10 particles with the Coulomb repulsion 1/r in a periodic 2D cell

10 identical classical particles lie in a periodic cell of area 10, which is a 1 : 3 rectangle. They and their images interact by v(r) = 1/r, in a uniform neutralizing background. Enclose e₀, the least value of the energy per particle e.

Bounds, including those on the frustration, are rounded outwards (lower ones down, upper ones up). Gaps come from the printed bounds.

The edges are 1.826, 5.477, and the wave exp(2πik·x) with indices (n₁ n₂) has k² = q/30, where q = 9n₁² + n₂². Take Ewald's split v = s + w with s = erfc(√π r)/r, and let a hat denote the Fourier transform. Then e = b + ½ Σ s(r) + ½ Σ m ŵ(k). The first sum is over a particle's partners and images, averaged over particles, and the second over k ≠ 0, with m = |Σ exp(2πik·x)|²/100. The constant is b = [−ŝ(0) − w(0)]/2 = −2. Both sums are nonnegative, and a particle's own images give 2.59×10⁻⁶, so e₀ ≥ −2.0000.

A Bravais lattice fits if its reciprocal basis has integer indices with determinant ±10. The best found are:
basis | q | first three r (partners) | ½ Σ s | ½ Σ m ŵ | e, at most
(1 5) (1 −5) | 34, 34 | 1.065 (4), 1.095 (2), 1.826 (2) | 0.019827833 | 0.019827833 | −1.960344334
(1 4) (2 −2) | 25, 40 | 0.913 (2), 1.155 (2), 1.225 (2) | 0.0293 | 0.0293 | −1.9414
(0 5) (2 1) | 25, 37 | 0.913 (2), 1.111 (2), 1.317 (2) | 0.0299 | 0.0299 | −1.9402
(0 5) (2 0) | 25, 36 | 0.913 (2), 1.095 (2), 1.426 (4) | 0.03024 | 0.03024 | −1.9395
None of 304 numerical descents beats the first.

Following Delsarte and Yudin, move a function g(x) = Σ g_k cos(2πk·x)/10 from the first sum to the second. Both stay nonnegative if g lies below s summed over images and g_k ≥ −ŵ(k), and the bound rises by [g₀ − g(0)]/2. Linear programs find g, and Taylor bounds on boxes prove the inequality. Gaps are relative to the 0.0397 between b and the upper bound. Unused waves have g_k = 0, so their ½ Σ m ŵ is dropped, which is listed for the best trial on the same scale. The relaxed (dual) optimum can give an unused wave an impossible m ≤ −0.002, and the first with k² < 5.5 is named.
q up to | waves | lower bound | gap | dropped | violated | seconds
10 | 12 | −1.9877 | 69% | 50% | m(1 2) = −0.26 | 0.2
18 | 22 | −1.9804 | 51% | 50% | m(0 5) = −0.16 | 0.1
25 | 28 | −1.9802 | 50% | 50% | – | 0.1
64 | 68 | −1.96034974 | 0.014% | under 0.1% | – | 0.2 (second of two passes)
100 | 110 | −1.96034715 | 0.0071% | under 0.1% | – | 0.07
148 | 156 | −1.960344428 | 0.00024% | under 0.1% | – | 0.08 (second of two passes)
So −1.960344428 ≤ e₀ ≤ −1.960344334. The smallest gaps also reflect the solver's tolerance, which tightens from row to row.

Some waves of the best certificate, with m averaged over those related by symmetry (uncertified; 0 means zero within the solvers' tolerance):
indices | number | q | k | ŵ | ŵ + g_k | m, relaxed | m, trial
(0 1) | 2 | 1 | 0.183 | 3.54 | 3.52 | 0 | 0
(0 2) | 2 | 4 | 0.365 | 0.986 | 0.955 | 0 | 0
(0 3) | 2 | 9 | 0.548 | 0.310 | 0.269 | 0 | 0
(1 0) | 2 | 9 | 0.548 | 0.310 | 0.261 | 0 | 0
(1 1) | 4 | 10 | 0.577 | 0.256 | 0.207 | 0 | 0
(1 2) | 4 | 13 | 0.658 | 0.150 | 0.102 | 0 | 0
(0 4) | 2 | 16 | 0.730 | 0.0920 | 0.0546 | 0 | 0
(1 3) | 4 | 18 | 0.775 | 0.0674 | 0.0267 | 0 | 0
(0 5) | 2 | 25 | 0.913 | 0.0242 | 0.0022 | 0 | 0
(1 4) | 4 | 25 | 0.913 | 0.0242 | 1.6×10⁻⁵ | 0 | 0
(1 5) | 4 | 34 | 1.065 | 0.00716 | 0 | 1 | 1
(0 6) | 2 | 36 | 1.095 | 0.00551 | 3.7×10⁻⁵ | 0 | 0
(2 0) | 2 | 36 | 1.095 | 0.00551 | 0 | 1 | 1
(2 1) | 4 | 37 | 1.111 | 0.00484 | 1.6×10⁻⁵ | 0 | 0
(2 2) | 4 | 40 | 1.155 | 0.00329 | 0.00072 | 0 | 0
(1 6) | 4 | 45 | 1.225 | 0.00175 | 1.3×10⁻⁵ | 0 | 0
(2 3) | 4 | 45 | 1.225 | 0.00175 | 0.00085 | 0 | 0
(0 7) | 2 | 49 | 1.278 | 0.00106 | 0.00444 | 0 | 0
(2 4) | 4 | 52 | 1.317 | 0.000734 | 0.0021 | 0 | 0

The infinite triangular crystal has e = −1.960515789. This cell provably frustrates it, by between 0.000171 and 0.000172 per particle.